The octupole polarizability of a well with a hard wall, in three dimensions

One particle moves in the 3D continuum with H = −½∇² + V and V = 40r²/(1 − r²)² − 15/(1 − r²) for r < 1, with a hard wall at r = 1. The positive function ψ = (1 − r²)⁵ solves Hψ = Eψ with E = 0, and so is the ground state. For W = r³ P₃(cos θ), bound α = 2⟨Wψ|(H − E)⁻¹|Wψ⟩/⟨ψ|ψ⟩ from both sides, using only averages in ψ. Bounds are rounded outwards. Widths are taken from the printed bounds; other table entries, intermediate steps and diagnostics use unrounded values.

As an exception, percentages come from the printed numbers.

The density ψ² has ⟨r⁴⟩ = 1/45, ⟨r⁶⟩ = 7/1305 and ⟨r⁸⟩ = 7/4495. With u = rψ′/ψ, ⟨u²r⁴⟩ = 7/18, ⟨u²r⁶⟩ = 77/522 and ⟨u²r⁸⟩ = 1001/16182, and by parts ⟨2urᵏ⟩ = −(k + 3)⟨rᵏ⟩. The angular factor Y = P₃(cos θ) has mean square 1/7, and −r²∇²Y = 12Y.

For a trial response Fψ, the energy above E is ½⟨|∇F|²⟩, so Hylleraas's principle reads α ≥ ⟨4FW − |∇F|²⟩. With F = f(r)Y this is (1/7)⟨4fr³ − f′² − 12f²/r²⟩. The best multiple of r³ gives Kirkwood's α ≥ (1/7)×(14/1305)²/(7/15) = 4/113535 ≈ 3.523×10⁻⁵. Adding r⁵ gives the matrix [7/15, 21/145; 21/145, 259/4495] and source v = (14/1305, 14/4495), so f = 5r³/177 − r⁵/59 and α ≥ (1/7)×(1792/7160535) = 256/7160535 ≈ 3.5751×10⁻⁵.

From above, take any flow J that carries the induced charge, −∇·(ψ²J) = 2ψ²W. Then ⟨4FW − |∇F|²⟩ = ⟨|J|² − |J − ∇F|²⟩, so α ≤ ⟨|J|²⟩ (Thomson's principle), with no need for a gap. For J = aY r̂ + br∇Y, any a(r) fixes 12b = 2r⁴ + ra′ + (2 + 2u)a, and α ≤ (1/7)⟨a² + 12b²⟩. A purely angular flow gives α ≤ (1/21)⟨r⁸⟩ = 1/13485 ≈ 7.416×10⁻⁵. For a = cr², the bound is (1/84)[28/4495 − 2×(14/261)c + Bc²], with B = 4×(7/18) − 28×(1/45) = 14/15. At c = 5/87 it is α ≤ 791/21117510 ≈ 3.746×10⁻⁵. Two terms have B = [14/15, 392/1305; 392/1305, 4718/40455] and the source 5v, so a = 5r²/59 − 5r⁴/59 and α ≤ 256/7160535 ≈ 3.5752×10⁻⁵.

With n terms on each side (powers 3, 5, 7, 9, … in f, and one lower in a):
n | ms | α ≥ | α ≤ | width/α
1 | 0.9 | 0.0000352 | 0.0000375 | 6.4%
2 | 1 | 256/7160535 | 256/7160535 | 0

The bounds meet, so J = ∇F and α is exact. Kirkwood's value, 4/113535, is 1.5% too low. Read backwards with the last row, Unsöld's α ≤ 2⟨W²⟩/Δ limits the gap Δ from E to this channel's spectrum to at most 42.87.